Stretching zero-point energy of 2-cyclopentenone

Consider the 6 bonds to hydrogen of 2-cyclopentenone (SMILES O=C1C=CCC1), leaving out all other motion: 1 is C–H (1.091 Å, a = 1.9 Å⁻¹); 2 is C–H (1.094 Å, a = 1.91 Å⁻¹); 3 and 4 are C–H (1.104 Å, a = 1.96 Å⁻¹); 5 and 6 are C–H (1.102 Å, a = 1.94 Å⁻¹). With Δrᵢ a bond's extension and aᵢ its Morse parameter, let xᵢ = aᵢΔrᵢ ∈ ℝ, pᵢ = −i∂/∂xᵢ and yᵢ = 1 − exp(−xᵢ). Wilson's kinetic matrix and B3LYP/def2-SVP force constants, rounded and without couplings under 0.4%, give symmetric matrices g and f. In cm⁻¹, H = p·gp + y·fy, with

p·gp = 65.5p₁² + 66.1p₂² + 69.7(p₃² + p₄²) + 68.2(p₅² + p₆²) − 2.9p₃p₄ − 3p₅p₆,
y·fy = 39700y₁² + 38600y₂² + 33700(y₃² + y₄²) + 35300(y₅² + y₆²) + 700y₃y₄ + 470y₅y₆.

Bound its lowest eigenvalue E. All claims are about this model, not about experiment.

Bounds, including any figure marked "at least", are rounded outwards (lower ones down, upper ones up); within lower bounds, ε and d·η/2 are rounded up, and the bonds' energies down. The percentages below come from the printed numbers.

Uncoupled, each bond would be a Morse oscillator with energy √(gᵢᵢfᵢᵢ) − gᵢᵢ/4, in all 1596.18508 + 1580.80402 + 2·1515.18389 + 2·1534.54918 = 9276.45524. Since |2gᵢⱼpᵢpⱼ| ≤ ε(gᵢᵢpᵢ² + gⱼⱼpⱼ²) for ε = |gᵢⱼ|/√(gᵢᵢgⱼⱼ), and likewise for f, paying for the cross terms leaves the shares (1, 1, 0.979, 0.979, 0.978, 0.978) of the gᵢᵢ and (1, 1, 0.989, 0.989, 0.993, 0.993) of the fᵢᵢ. So E ≥ 1596.18 + 1580.8 + 2·1491 + 2·1512.38 = 9183.74, and with one quantum in bond 3 the next level is at least 12063.41.

Completing a square with any vector field F(x) gives p·gp ≥ div F − F·g⁻¹F. Take F = N(y − η) for a matrix N with diagonal d, so that div F = Σdᵢ(1 − yᵢ), and put η = f⁻¹d/2. What remains is a quadratic form, and

E ≥ tr N − d·η/2 whenever f − Nᵀg⁻¹N ⪰ 0.

For N = diag(1612.5, 1597.3, 1524.4, 1524.4, 1539.5, 1539.5) that matrix has the pivots 2.96, 1.40, 346, 3.42, 532, 3.72, and E ≥ 9337.6 − 100.37. The choice N = √(gf) makes the matrix vanish. Its trace is half the sum of the harmonic frequencies 3048.9, 3079.1, 3080.8, 3126.7, 3194.7, 3225.1, which before their rounding is at least 9377.6140. It has d = (1612.56, 1597.33, 1532.42, 1532.42, 1551.44, 1551.44) and η = (0.0203, 0.0207, 0.0225, 0.0225, 0.0218, 0.0218), whose unrounded values give d·η/2 ≤ 101.2510.

From above, take the product of exp(−bᵢ(1 − mᵢ)xᵢ + bᵢyᵢ), with b = (24.62, 24.17, 21.99, 21.99, 22.75, 22.75) and means ⟨y⟩ = m = (0.0203, 0.0207, 0.0225, 0.0225, 0.0218, 0.0218). Its energy is 4588.163 (kinetic) + 4587.725 (variances) + 101.151 (m·fm). Ritz's method multiplies it by polynomials in y. Each distance below is to the best opposite bound, 9276.368266 or 9276.368268, relative to the anharmonic correction 101.2510.

method | bound | distance | time
N diagonal | ≥ 9237.23 | 39% | 20 ms
N on bonds that meet (10 entries) | ≥ 9276.3630 | 0.0052% | 20 ms
N full (36 entries) | ≥ 9276.3630 | 0.0052% | 5 ms
degree 0 (1 function) | ≤ 9277.04 | 0.66% | 30 ms
degree 2 (28 functions) | ≤ 9276.379 | 0.011% | 30 ms
degree 4 (210 functions) | ≤ 9276.368277 | 1.1×10⁻⁵% | 50 ms
degree 6 (924 functions) | ≤ 9276.368268 | 2.0×10⁻⁶% | 50 ms

Temple's inequality, with the variance 0.0008015 at degree 6 and the next level's bound 12063.41, gives E ≥ 9276.368266. That beats the full N. So 9276.368266 ≤ E ≤ 9276.368268 for 2-cyclopentenone, and the uncoupled value is too high by at least 0.086.

Forcing some entries of N to zero, and maximizing its trace again, shows what the 5 kinds of pair with the largest |NᵢⱼNⱼᵢ| are worth; the loss is the fall in the lower bound. Couplings are relative to the geometric mean of the diagonal, and the correlation of the y's is the Ritz state's.

pairs | bonds | in g | in f | correlation | loss
(5,6) | C–H, C–H | −0.022 | 0.007 | −0.014 | 23
(3,4) | C–H, C–H | −0.021 | 0.010 | −0.015 | 16
(1,2) | C–H, C–H | 0 | 0 | 0.000 | <0.3
(1,3) (1,4) | C–H, C–H | 0 | 0 | 0.000 | <0.3
(1,5) (1,6) | C–H, C–H | 0 | 0 | 0.000 | <0.3

For other masses, recalculate the full N, and the Ritz value at degree 6 with b and m adapted to the new g. A deuteron on bond 1 makes g₁₁ = 35.33 and 8855.6600 ≤ E ≤ 8855.6653. A deuteron on bond 2 makes g₂₂ = 35.61 and 8859.0668 ≤ E ≤ 8859.0721. A deuteron on bond 3 makes g₃₃ = 37.6 and 8877.2354 ≤ E ≤ 8877.2410. A deuteron on bond 5 makes g₅₅ = 36.75 and 8871.4253 ≤ E ≤ 8871.4310. In this model deuterium therefore prefers bond 1 (C–H), by at least 3.4 cm⁻¹.

Gaps and ratios use the printed bounds unless stated. Intermediate decimals and uncertified values are each rounded from full precision. The final lower bound is from Temple's inequality.